Chiral two-photon Rabi model: which of two sectors lies lower

A doublet (σz = ±1, σ₊ = σ₋† = |↑⟩⟨↓|) couples to untruncated oscillators a and b. In units of a's quantum,
H = a†a + b†b + σz + 0.4(a²σ₊ + a†²σ₋) + 0.4(b†²σ₊ + b²σ₋).
E₁ is the lowest energy among the states that H connects to |0,0,↓⟩ (no quanta in a, none in b), and E₂ the same for |0,1,↓⟩. Enclose E₂ − E₁.

Bounds are rounded outwards (lower ones down, upper ones up), and pivots are rounded down. Gaps come from the printed numbers.

First sector. a²σ₊ annihilates |0,0,↓⟩, and b†²σ₊ and a†²σ₋ alternately generate |0,0,↓⟩, |0,2,↑⟩, |2,2,↓⟩, |2,4,↑⟩, |4,4,↓⟩, …. In this chain d(n) = ⟨n|H|n⟩ and β(n) = ⟨n−1|H|n⟩², counting sites from 0.
|2j,2j,↓⟩: d(2j) = 2j + 2j − 1 = 4j − 1, β(2j) = 0.16(2j)(2j−1).
|2j,2j+2,↑⟩: d(2j+1) = 2j + (2j+2) + 1 = 4j + 3, β(2j+1) = 0.16(2j+2)(2j+1).
Thus d = −1, 3, 3, 7, 7, 11, 11, 15, … and β = 0, 0.32, 0.32, 1.92, 1.92, 4.8, 4.8, 8.96, ….

Second sector. a²σ₊ annihilates |0,1,↓⟩, and b†²σ₊ and a†²σ₋ alternately generate |0,1,↓⟩, |0,3,↑⟩, |2,3,↓⟩, |2,5,↑⟩, |4,5,↓⟩, ….
|2j,2j+1,↓⟩: d(2j) = 2j + (2j+1) − 1 = 4j, β(2j) = 0.16(2j)(2j−1).
|2j,2j+3,↑⟩: d(2j+1) = 2j + (2j+3) + 1 = 4j + 4, β(2j+1) = 0.16(2j+3)(2j+2).
Thus d = 0, 4, 4, 8, 8, 12, 12, 16, … and β = 0, 0.96, 0.32, 3.2, 1.92, 6.72, 4.8, 11.52, ….

In the first sector, ψ = (50, −7, 1) has Σψ² = 2550 and Σdψ² = −2500 + 147 + 3 = −2350, and the links subtract 2(350√0.32 + 7√0.32) ≥ 403.8, so ⟨H⟩ ≤ (−2350 − 403.8)/2550 ≤ −1.079. For any weight q > 0, a link can lower the energy by at most qψ(n)² + (β/q)ψ(n−1)², by a completed square. So H ≥ diag R, with R(n) = d(n) − q(n) − β(n+1)/q(n+1) and q(0) = 0. In the second sector, q(2j) = 1.25(2j) and q(2j+1) = 1.25(2j+3) give
R(2j) = 4j − 1.25(2j) − 0.128(2j+2) = 1.244j − 0.256,
R(2j+1) = 4j + 4 − 1.25(2j+3) − 0.128(2j+1) = 1.244j + 0.122.
Beyond site 3, R(n) ≥ R(4) = 2.232 ≥ x = −0.233, so there the pivots of H − x, eliminated inwards by p(n) = d(n) − x − β(n+1)/p(n+1), are at least q(n). From q(4) = 5, rounding down:
p(3): 8.233 − 1.92/5 → 7.849
p(2): 4.233 − 3.2/7.849 → 3.825
p(1): 4.233 − 0.32/3.825 → 4.149
p(0): 0.233 − 0.96/4.149 → 0.001
All are positive, so E₂ ≥ −0.233 > −1.079 ≥ E₁.

Conversely, for E₂, ψ = (50, −12, 2) has Σψ² = 2648 and Σdψ² = 576 + 16 = 592, and the links subtract 2(600√0.96 + 24√0.32) ≥ 1202.9, so ⟨H⟩ ≤ (592 − 1202.9)/2648 ≤ −0.23. For E₁, q(2j) = 1.6(2j) and q(2j+1) = 1.6(2j+2) give
R(2j) = 4j − 1 − 1.6(2j) − 0.1(2j+1) = 0.6j − 1.1,
R(2j+1) = 4j + 3 − 1.6(2j+2) − 0.1(2j+1) = 0.6j − 0.3.
Beyond site 3, R(n) ≥ R(4) = 0.1 ≥ x = −1.082, and from q(4) = 6.4:
p(3): 8.082 − 1.92/6.4 → 7.782
p(2): 4.082 − 1.92/7.782 → 3.835
p(1): 4.082 − 0.32/3.835 → 3.998
p(0): 0.082 − 0.32/3.998 → 0.001
Hence 0.846 ≤ E₂ − E₁ ≤ −0.23 + 1.082 = 0.852.

With more digits, and the two gaps' sum relative to the splitting of about 0.849:
last site kept | E₁ | E₂ | both gaps/splitting | decided | time
1 | [−1.0804, −1.0784] | [−0.2339, −0.2271] | 0.010 | yes | 6 ms
2 | [−1.08010, −1.07996] | [−0.23158, −0.23102] | 8.2e-4 | yes | 6 ms
3 | [−1.0800683, −1.0800643] | [−0.231451, −0.231428] | 3.2e-5 | yes | 6 ms
So 0.848613 ≤ E₂ − E₁ ≤ 0.848641 from the last row, against 1 without the coupling. The last row's upper states have ⟨a†a⟩ ≈ 8.76e-4, ⟨b†b⟩ ≈ 0.0402 and ⟨σz⟩ ≈ −0.961, against ⟨a†a⟩ ≈ 0.00240, ⟨b†b⟩ ≈ 1.11 and ⟨σz⟩ ≈ −0.894 (uncertified).

With the couplings scaled by λ:
λ | E₂ − E₁
0.25 | [0.990, 0.991]
0.5 | [0.960, 0.961]
0.75 | [0.912, 0.913]
1 | [0.848, 0.849]
1.25 | [0.769, 0.770]
1.5 | [0.678, 0.679]
2 | [0.464, 0.465]